Ground-state bootstrap of a Kerr oscillator with two- and four-photon driving

A bosonic mode a has, with no cut-off on the number of quanta,
  H = a†²a² − a†a − 2(a†² + a²) + 0.1(a†⁴ + a⁴) − 0.25(a†²a + a†a²).
Bound its lowest eigenvalue E₀ on both sides.

Bounds, including derived ones, are rounded outwards (lower ones down, upper ones up). Widths and growth factors come from the printed numbers, and keep two significant digits.

Means are taken in a ground state, averaged over complex conjugation, so they are real. The equation of motion is
  [a, H] = 0.4a†³ + 2a†a² − 0.5a†a − 0.25a² − 4a† − a
For y(m, n) = ⟨a†ᵐaⁿ⟩, stationarity is the recursion
  −0.4n y(m + 3, n − 1) + 2(m − n) y(m + 1, n + 1) + 0.4m y(m − 1, n + 3) − 0.25(m − 2n) y(m + 1, n) − 0.25(2m − n) y(m, n + 1) − 0.6n(n − 1) y(m + 2, n − 2) + 4n y(m + 1, n − 1) + (m − n)(m + n − 2) y(m, n) − 4m y(m − 1, n + 1) + 0.6m(m − 1) y(m − 2, n + 2) + 0.25n(n − 1) y(m, n − 1) − 0.25m(m − 1) y(m − 1, n) − 0.4n(n − 2)(n − 1) y(m + 1, n − 3) + 2n(n − 1) y(m, n − 2) − 2m(m − 1) y(m − 2, n) + 0.4m(m − 2)(m − 1) y(m − 3, n + 1) − 0.1n(n − 3)(n − 2)(n − 1) y(m, n − 4) + 0.1m(m − 3)(m − 2)(m − 1) y(m − 4, n) = 0
Some of its first cases, as ⟨[O, H]⟩ = 0, are
  O = a: 0.4⟨a³⟩ + 2⟨a†a²⟩ − 0.25⟨a²⟩ − 0.5⟨a†a⟩ − 5⟨a⟩ = 0
  O = a²: 4.8⟨a†a³⟩ − 0.5⟨a³⟩ − ⟨a†a²⟩ + 1.2⟨a²⟩ − 8⟨a†a⟩ − 0.5⟨a⟩ − 4 = 0
  O = a†a²: −0.4⟨a⁵⟩ + 0.8⟨a†a⁴⟩ + 2⟨a†²a³⟩ − 0.75⟨a†²a²⟩ + 5.2⟨a³⟩ − 7⟨a†a²⟩ − 0.5⟨a†a⟩ − 4⟨a⟩ = 0
  O = a³: 6⟨a†a⁴⟩ + 1.2⟨a†²a³⟩ − 0.75⟨a⁴⟩ − 1.5⟨a†a³⟩ + 3⟨a³⟩ − 8.4⟨a†a²⟩ − 1.5⟨a²⟩ − 9.6⟨a⟩ = 0
No operator lowers the ground energy, so ⟨O†[H, O]⟩ ≥ 0:
  O = a: −0.4⟨a⁴⟩ − 2⟨a†²a²⟩ + 0.75⟨a†a²⟩ + 4⟨a²⟩ + ⟨a†a⟩ ≥ 0
  O = a†: 0.4⟨a⁴⟩ + 2⟨a†²a²⟩ − 0.75⟨a†a²⟩ − 4⟨a²⟩ + 3⟨a†a⟩ − ⟨a⟩ − 1 ≥ 0
  O = a†a: −1.6⟨a⁴⟩ + 0.25⟨a†a²⟩ + 8⟨a²⟩ ≥ 0
  O = a²: −0.8⟨a†a⁵⟩ − 4⟨a†³a³⟩ + 1.5⟨a†²a³⟩ − 1.2⟨a⁴⟩ + 8⟨a†a³⟩ + 0.5⟨a†a²⟩ + 4⟨a²⟩ ≥ 0
  O = a†²: 0.8⟨a†a⁵⟩ + 4⟨a†³a³⟩ − 1.5⟨a†²a³⟩ + 2.8⟨a⁴⟩ − 8⟨a†a³⟩ + 24⟨a†²a²⟩ − 7.5⟨a†a²⟩ − 20⟨a²⟩ + 24⟨a†a⟩ − 6⟨a⟩ ≥ 0

For a short certificate, H equals −7.48 + v†Gv, where the positive pivots of G's Gaussian elimination show that it is a sum of squares:
  v = (a², a†a, a†², a, a†, 1), G = [0.62785, 0.00026, 0.1, −0.3566, 0.0567, −1.373; 0.00026, 0.3559, −0.00026, 0.41819, −0.32, −1.21; 0.1, −0.00026, 0.01625, −0.0567, 0.00841, −0.2178; −0.3566, 0.41819, −0.0567, 0.7027, −0.40868, −0.6571; 0.0567, −0.32, 0.00841, −0.40868, 0.2964, 0.96028; −1.373, −1.21, −0.2178, −0.6571, 0.96028, 7.1511], pivots ≈ 0.63, 0.36, 3.2×10⁻⁴, 0.0078, 9.4×10⁻⁴, 0.0058
So E₀ ≥ −7.48.

By themselves, squares O†O with O above degree 2 add nothing, since their leading terms can't cancel. They count in the rows that impose both ⟨O†O⟩ ≥ 0 and ⟨O†[H, O]⟩ ≥ 0. The table has the least and greatest ⟨H⟩ that the constraints allow, for all O up to a degree, from exactly checked semidefinite duals. The width between them is relative to 0.399, the best upper bound's gain over the best coherent state, whose energy is about −6.984.

constraints | free moments | lower | upper | width | seconds
squares only | 8 | −7.471 | none | — | 0.01
both, degree 2 | 9 | −7.471 | −2.262 | 13 | 0.03
both, degree 3 | 12 | −7.38377 | −4.086 | 8.3 | 0.06
both, degree 4 | 15 | −7.382799260 | −6.748 | 1.6 | 0.1
both, degree 5 | 18 | −7.382799220 | −7.382757 | 1.1×10⁻⁴ | 0.2
both, degree 6 | 21 | −7.382799220 | −7.382799219 | 2.5×10⁻⁹ | 0.6

A trial state with 70 oscillator states gives E₀ ≤ −7.382799219. With constraints left out at degree 5, and a looser tolerance that alone can cost up to 4×10⁻⁹, each bound's distance from the opposite end of the best interval, [−7.382799220, −7.382799219], grows by the factor in brackets:

restriction | lower | upper
O above degree 2 only annihilates | −7.401 (×1.8×10⁷) | −3.707 (×87000)
O above degree 2 has at most one creation operator | −7.3923 (×9.5×10⁶) | −3.930 (×82000)
⟨O†[H, O]⟩ ≥ 0 only to degree 4, stationarity kept | −7.382799222 (×3.0) | −7.3816 (×28)
⟨O†O⟩ only to degree 4 | −7.382799224 (×5.0) | −7.3807 (×50)

With ⟨H⟩ at most the trial state's energy, the constraints bound other means, beside uncertified values.

mean of | certified at degree 5 | an optimum with squares only
a†a | [2.86068, 2.86069] | 2.94
a†²a² | [7.27082, 7.27083] | 7.31
a† + a | [3.35385, 3.35386] | 3.34
a†² + a² | [5.18654, 5.18655] | 5.15

The best coherent state, rounded to a = 1.6, gives E₀ ≤ −6.983. The ratio ⟨a†²a²⟩/⟨a†a⟩² is in [0.8884, 0.8885], so the number distribution is narrower than Poisson's. The variance of a + a† is in [0.6595, 0.6597], below the vacuum's 1.